Local energies of the spin-1 Ising branched chain with a field along x

Each cell n ∈ ℤ has spins aₙ, bₙ and cₙ of length 1 (ħ = 1), and

H = Σₙ [−aᶻₙcᶻₙ − cᶻₙaᶻₙ₊₁ + 2 aᶻₙbᶻₙ − 1.5 (aˣₙ + bˣₙ + cˣₙ)].

Bound the ground-state energy per cell, e, by Barta's inequality with Jastrow functions.

Bounds are rounded outwards (lower ones down, upper ones and ⟨H⟩ up). Gaps come from the printed bounds.

No off-diagonal element in the z basis is positive. The ground state is then nonnegative, so for any ψ > 0, e is an average of the local energy Hψ/ψ per cell over configurations, and at least its minimum. For spins of length s and z component m, put ψ = φ Π √binomial(2s, s + m). A step from m to m ± 1 then contributes s ∓ m in place of a square root. A pattern lists the sites in the order a₁, b₁, c₁, a₂, … and repeats. In patterns, +, 0 and − are m = 1, 0 and −1.

For φ = 1 the local energy is −4.5 on +++, −2.5 on ++0, −0.5 on ++−, −6.5 on +0+ and −8.5 on +−+, and a search of all patterns finds nothing lower than −8.5.

For φ = Πₙ u^((aᶻₙ)² + (bᶻₙ)² + (cᶻₙ)²), lowering aᶻₙ multiplies φ by u^(−2aᶻₙ + 1); lowering bᶻₙ, by u^(−2bᶻₙ + 1); lowering cᶻₙ, by u^(−2cᶻₙ + 1) (with the values before the move).

pattern | local energy | at u = 3/2
+++ | −4.5u⁻¹ | −3.0000
++0 | 2 − 3u⁻¹ − 1.5u | −2.2500
++− | 4 − 4.5u⁻¹ | 1.0000
+0+ | −2 − 3u⁻¹ − 1.5u | −6.2500
+−+ | −4 − 4.5u⁻¹ | −7.0000
000 | −4.5u | −6.7500

Each piece of the local energy depends on at most three consecutive spins, so a configuration is a path through overlapping words, and the lowest is a cycle. The table shows a few, including the lowest from a search of them all, the pattern +−+, so e ≥ −7.

A matrix-product state of bond dimension 16 gives e ≤ −5.375. Each row below optimizes one factor for every product of z components of its type and of even degree. Distances count places in the order above. The factors printed above were simplified, so a row of the same type can do better. A gap is the distance to −5.375 as a fraction of |e| ≈ 5.375.

products | factors | e ≥ | gap | some lowest patterns | ⟨H⟩ in ψ | time
one site | 3 | −6.925 | 29% | +−+, 000 | −4.112 | 0.01 s
pairs, distance ≤ 1 | 6 | −5.824 | 8.4% | +−+, 000, +0++−0 | −4.928 | 0.03 s
pairs, distance ≤ 2 | 9 | −5.603 | 4.2% | +0+, +−+, +−0 | −5.173 | 0.06 s
pairs, distance ≤ 3 | 12 | −5.574 | 3.7% | +−+, +−0, −+0 | −5.190 | 0.2 s
pairs, distance ≤ 4 | 15 | −5.560 | 3.4% | +0+, +−0, −+0 | not computed | 0.9 s
degree ≤ 4, distance ≤ 1 | 9 | −5.788 | 7.7% | +−+, 000, −+− | −4.998 | 0.05 s
degree ≤ 4, distance ≤ 2 | 24 | −5.488 | 2.1% | +++, +0+, +00 | −5.248 | 0.7 s

So local energies and that state give −5.488 ≤ e ≤ −5.375. The lower bound comes from the optimized factors of the row “degree ≤ 4, distance ≤ 2”, by a separate certificate that is not printed. For comparison, locally translation-invariant density matrices on four spins give e ≥ −5.420 (0.06 s), a gap of 0.045, which is 2.5 times narrower than the 0.113 of local energies. Altogether, with those density matrices, −5.420 ≤ e ≤ −5.375.